40 bosons in a tilted double well with repulsion: bounds from sums of squares

40 bosons share two modes, with hopping 0.6, energy offset 20 and on-site interaction U = 1. S_z is half the population difference, and a constant is dropped. On the 41 states of S = 20, with [S_x, S_y] = iS_z,
H = S_z² − 1.2 S_x + 20 S_z.
Bound the lowest eigenvalue E.

Bounds are rounded outwards (lower ones down, upper ones up). Gaps and percentages come from the printed numbers, unless stated otherwise.

A coherent state along the unit vector n has ⟨S_x²⟩ = 390 n_x² + 10, so ⟨H⟩ = 390 n_z² − 24 n_x + 400 n_z + 10. At n = (√0.75, 0, −0.5), E ≤ −113.28. At the unrounded minimum the curvatures of ⟨H⟩/S are 1.381 and 30.81, so harmonic fluctuations would lower its −113.294 by (√30.81 − √1.381)²/4, to −118.080 (uncertified). With m the projection on the unrounded best n, the states m = 19 and 18 lie 16.1 and 31.9 above m = 20, and |⟨20|H|18⟩| ≈ 10.5. Mixing m ≥ 18 gives E ≤ −116.521, m ≥ 16 gives E ≤ −117.492, m ≥ 12 gives E ≤ −118.094 and m ≥ 4 gives E ≤ −118.288.

Berezin–Lieb. H is an integral over coherent-state projectors, which resolve the identity, of a function found by S_x → 21 n_x and S_x² → 21·21.5 n_x² − 10.5. So E is at least that function's minimum on the sphere. The function is 451.5 n_z² − 25.2 n_x + 420 n_z − 10.5. Adding 13.545 (n² − 1) and completing squares, E ≥ −10.5 − 13.545 − 12.6²/13.545 − 210²/465.045 ≥ −130.60.

Real squares. Adding 0.033 times the Casimir S_x² + S_y² + S_z² = 420 gives H + 13.86 = 0.033 S_x² + 0.033 S_y² + 1.033 S_z² − 1.2 S_x + 20 S_z. Completing each square, E ≥ −13.86 − 0.6²/0.033 − 10²/1.033 ≥ −121.58. Equality would need the sharp values S_x ≈ 18.2, S_y = 0 and S_z ≈ −9.68, against ΔS_y ΔS_z ≥ |⟨S_x⟩|/2 ≈ 9.1.

Complex squares are positive too, and bring in the commutators:
A = 0.031 S_x − 0.004 iS_y − 0.5115, A†A = 0.000961 S_x² + 0.000016 S_y² − 0.031713 S_x + 0.000124 S_z + 0.26163225,
B = 1.031 S_z − 0.177 iS_y + 9.998, B†B = 0.031329 S_y² + 1.062961 S_z² − 0.182487 S_x + 20.615876 S_z + 99.960004.
With 0.031 times the Casimir,
H + 13.02 = 0.031 S_x² + 0.031 S_y² + 1.031 S_z² − 1.2 S_x + 20 S_z = A†A/0.031 + B†B/1.031 + r S_y² − 0.5115²/0.031 − 9.998²/1.031,
where r = 0.031 − 0.004²/0.031 − 0.177²/1.031 ≈ 9.7×10⁻⁵ > 0. So E ≥ −13.02 − 0.5115²/0.031 − 9.998²/1.031 ≥ −118.42.

Diagonalization gives E ≤ −118.29253, which is about 5.00 below the best coherent state's −113.294. Gaps are shares of that 5.00. The ground state's unrounded moments give ⟨A†A/0.031⟩ ≈ 0.10, ⟨B†B/1.031⟩ ≈ 0.014 and ⟨r S_y²⟩ ≈ 0.0043. The harmonic estimate is too high by 4.3%. The best sums of squares of polynomials of degree d in the spin give these bounds, beside the (uncertified) moments of their dual solutions. Each row has its own certificate, which isn't printed, so d = 1 can beat the rounded squares above.
d | operators | E ≥ | gap | ⟨S_x²⟩ | ⟨S_y²⟩ | ⟨S_z²⟩ | ⟨S_x⟩ | ⟨S_z⟩ | time
1 | 4 | −118.40792 | 2.3% | 276.21 | 48.28 | 95.51 | 16.60 | −9.70 | 30 ms
2 | 9 | −118.29300 | 0.0094% | 279.65 | 44.71 | 95.64 | 16.61 | −9.70 | 60 ms
exact | – | −118.29254 | – | 279.66 | 44.70 | 95.64 | 16.61 | −9.70 | –

For other spins, with the linear terms multiplied by S/20, the energy, that scale and each method's gap are below. The row S = 20 uses the figures above, and the others unrounded ones.
S | E ≤ | scale | Berezin–Lieb | real squares | d = 1 | d = 2
5 | −6.91 | 1.22 | 289% | 66% | 9.1% | 1.5%
10 | −28.93 | 2.48 | 260% | 66% | 4.5% | 0.094%
20 | −118.29 | 5.00 | 246% | 66% | 2.3% | 0.0094%
40 | −478.36 | 10.0 | 239% | 66% | 1.2% | ≤0.01%
80 | −1923.90 | 20.1 | 235% | 66% | 0.59% | ≤0.01%